Relaxation rate of a birth–death process with division

A count n = 0, 1, 2, … rises by one at rate b(n) = 8 + n (inflow + division) and falls by one at rate d(n) = n(n − 1) + 2 min(n, 4) (pairwise competition + service). Bound the generator's gap Δ, with no cut-off on n.

Bounds are rounded outwards (lower ones down, upper ones up), and the constant B in Hardy's inequality is rounded up. Percentages come from the printed bounds.

For any observable f, the differences f(n+1) − f(n) decay under a tridiagonal matrix whose row n is −d(n), a(n) = b(n) + d(n+1), −b(n+1). Constants drop out, so its lowest level is Δ. A positive trial vector with successive ratios v(n) gives Chen's Barta-type bound Δ ≥ inf κ(n), κ = a(n) − d(n)/v(n−1) − b(n+1)v(n).
With v = 1, κ = 2n − 1 for n ≥ 4, and runs 1, 3, 5, 7, 7, 9, …. Its least value is at n = 0, so Δ ≥ 1.

From π(n+1)/π(n) = b(n)/d(n+1), the equilibrium π runs 0.049, 0.195, 0.293, 0.244, 0.134, 0.058, 0.020, 0.0055, …, with median 2. Hardy's inequality gives Δ ≥ 1/(4B), where B is the largest product of a tail's probability and the resistance Σ1/(πb) between it and the median. From the unrounded π, the largest on each side are 0.0488 × 3.13 for n ≤ 0 and 0.463 × 0.341 for n ≥ 3. So Δ ≥ 1/(4 × 0.158) ≥ 1.58.

To force κ ≥ x, take p(n) = b(n+1)v(n) from the pivots p(n) = a(n) − x − b(n)d(n)/p(n−1):
n | b | d | a | p at x = 4.8, rounded down | at 4.9, up
0 | 8 | 0 | 10 | 5.2 | 5.1
1 | 9 | 2 | 15 | 6.73 | 6.58
2 | 10 | 6 | 22 | 8.28 | 7.99
3 | 11 | 12 | 31 | 10.2 | 9.58
4 | 12 | 20 | 40 | 11.6 | 10.1
5 | 13 | 28 | 51 | 14.8 | 10.1
6 | 14 | 38 | 64 | – | 6.43
7 | 15 | 50 | 79 | – | −42.5
As p(5) ≥ b(6), continue with v = 1. Then κ(6 + j) − 4.8 ≥ 2j + 6.2 ≥ 0, so Δ ≥ 4.8. The pivot −42.5 shows that a finite block has a level at or below 4.9, so Δ ≤ 4.9.

The same two tests, with x optimized:
pivots kept | tail v | Δ ≥ | Δ ≤ | width over the best upper bound | seconds
2 | 1 | 2.57 | 7.58 | 103% | 0.03
3 | 1 | 3.78 | 6.31 | 52% | 0.03
5 | 1 | 4.72 | 5.18 | 9.4% | 0.02
6 | 1 | 4.831 | 4.99 | 3.3% | 0.02
8 | 1 | 4.8724 | 4.8817 | 0.19% | 0.02
9 | 1 | 4.87408 | 4.8759 | 0.037% | 0.02
11 | 1 | 4.87441 | 4.87446 | 0.0010% | 0.02

So 4.87441 ≤ Δ ≤ 4.87446, a width of 0.0010% of the upper bound. Hardy reaches 32% of that bound, and v = 1 reaches 21%. The test function n has ⟨b⟩/Var n ≈ 10.51/1.947, about 1.11 times that bound (uncertified).